A waveguide of width 4 with two bulges

x | 0 | 3 | 9 | 15 | 16 | 18 | 24 | 26 | 32 | 38
ceiling | 4 | 6 | 7 | 6 | 3 | 2 | 4 | 5 | 2 | 4
floor | 0 | 0 | 0 | 0 | 0 | 0 | 0 | 0 | 0 | 0

Two hard walls run straight between these heights, and level beyond them. Bound the eigenvalues λₙ of −∇² below the continuum.

Bounds are rounded outwards (lower ones down, upper ones up), and all levels with the potential V are rounded down. Gaps and percentages come from the printed numbers.

The continuum's edge is π²/16 = 0.6168503. A cross-section of width w costs at least V = π²/w², so the lowest level of −f″ + Vf is a lower bound. Trial states f(x) times the local transverse ground state instead see W = V + (π²(a² + ab + b²)/3 + (a − b)²/4)/w², where a and b are the floor's and ceiling's slopes. So every level of −f″ + Wf is an upper bound (Born–Huang).

x | w | a, b | Ww²
0 to 3 | 4 to 6 | 0, 2/3 | 31π²/27 + 1/9 = 11.44
3 to 9 | 6 to 7 | 0, 1/6 | 109π²/108 + 1/144 = 9.968
9 to 15 | 7 to 6 | 0, −1/6 | 109π²/108 + 1/144 = 9.968
15 to 16 | 6 to 3 | 0, −3 | 4π² + 9/4 = 41.73
16 to 18 | 3 to 2 | 0, −1/2 | 13π²/12 + 1/16 = 10.75
18 to 24 | 2 to 4 | 0, 1/3 | 28π²/27 + 1/36 = 10.26
24 to 26 | 4 to 5 | 0, 1/2 | 13π²/12 + 1/16 = 10.75
26 to 32 | 5 to 2 | 0, −1/2 | 13π²/12 + 1/16 = 10.75
32 to 38 | 2 to 4 | 0, 1/3 | 28π²/27 + 1/36 = 10.26

At the energy edge − κ², the solution that decays on the left starts with f′/f = κ. By Sturm, a level lies lower exactly if f has a node or ends with f′/f < −κ. In unit steps, integrate with each step's least V at κ = 0.61, and with its largest W at κ = 0.58. The integration carries unrounded values.

to x | w there | least V | f′/f | largest W | f′/f
1 | 14/3 | 0.453 | 0.513 | 0.715 | 0.637
2 | 16/3 | 0.347 | 0.409 | 0.525 | 0.543
3 | 6 | 0.274 | 0.312 | 0.402 | 0.434
4 | 37/6 | 0.260 | 0.249 | 0.277 | 0.300
5 | 19/3 | 0.246 | 0.201 | 0.262 | 0.216
6 | 13/2 | 0.234 | 0.158 | 0.249 | 0.151
7 | 20/3 | 0.222 | 0.116 | 0.236 | 0.092
8 | 41/6 | 0.211 | 0.074 | 0.224 | 0.032
9 | 7 | 0.201 | 0.028 | 0.213 | −0.036
10 | 41/6 | 0.201 | −0.016 | 0.213 | −0.108
11 | 20/3 | 0.211 | −0.050 | 0.224 | −0.186
12 | 13/2 | 0.222 | −0.077 | 0.236 | −0.285
13 | 19/3 | 0.234 | −0.096 | 0.249 | −0.446
14 | 37/6 | 0.246 | −0.104 | 0.262 | −0.843
15 | 6 | 0.260 | −0.100 | 0.277 | −5.4
16 | 3 | 0.274 | −0.079 | 4.636 | node
17 | 5/2 | 1.097 | 0.632 | 1.721 | –
18 | 2 | 1.579 | 1.090 | 2.689 | –
19 | 7/3 | 1.813 | 1.238 | 2.566 | –
20 | 8/3 | 1.388 | 1.088 | 1.885 | –
21 | 3 | 1.097 | 0.947 | 1.443 | –
22 | 10/3 | 0.888 | 0.829 | 1.140 | –
23 | 11/3 | 0.734 | 0.729 | 0.924 | –
24 | 4 | 0.617 | 0.643 | 0.763 | –
25 | 9/2 | 0.487 | 0.544 | 0.672 | –
26 | 5 | 0.395 | 0.452 | 0.531 | –
27 | 9/2 | 0.395 | 0.416 | 0.531 | –
28 | 4 | 0.487 | 0.463 | 0.672 | –
29 | 7/2 | 0.617 | 0.562 | 0.878 | –
30 | 3 | 0.806 | 0.703 | 1.195 | –
31 | 5/2 | 1.097 | 0.884 | 1.721 | –
32 | 2 | 1.579 | 1.125 | 2.689 | –
33 | 7/3 | 1.813 | 1.241 | 2.566 | –
34 | 8/3 | 1.388 | 1.088 | 1.885 | –
35 | 3 | 1.097 | 0.947 | 1.443 | –
36 | 10/3 | 0.888 | 0.829 | 1.140 | –
37 | 11/3 | 0.734 | 0.729 | 0.924 | –
38 | 4 | 0.617 | 0.643 | 0.763 | –

The first ends above −0.61 with no node, so no level is below 0.2447. The second has a node, so λ₁ ≤ 0.2805. These and finer steps give these levels, where with V only the first is a bound:

step | levels with V | with W
1 | 0.2553, 0.3686, 0.5124, 0.5802 | 0.2787, 0.4274, 0.61315
1/4 | 0.2608, 0.3804, 0.5319 | 0.2717, 0.4118, 0.5898
1/32 | 0.2625, 0.3843, 0.5385 | 0.2699, 0.4079, 0.5833

Cutting off a lead 1.5 widths down with a Robin wall of coefficient κ leaves a tail that costs at least its threshold minus κ². So λₙ is at least the smaller of that and the cut region's n-th level, which finite elements bound by Lehmann–Goerisch. The same functions, with tails that decay at the rate κ, give upper bounds. Binding is the edge minus the upper bound.

n | κ | lower | upper | binding/edge | gap/binding
1 | 0.5901 | 0.268472 | 0.268473 | 56.5% | 0.00029%
2 | 0.4616 | 0.403684 | 0.403686 | 34.6% | 0.00094%
3 | 0.2129 | 0.571474 | 0.571479 | 7.36% | 0.011%

Neumann cuts at x = 0 and 38 leave level 4 at or above 0.6616, so exactly three levels lie below the edge. Of the binding energies of the first three, in steps of 1/32, V gives 102%, 109% and 173%, and W gives 100%, 98% and 74%.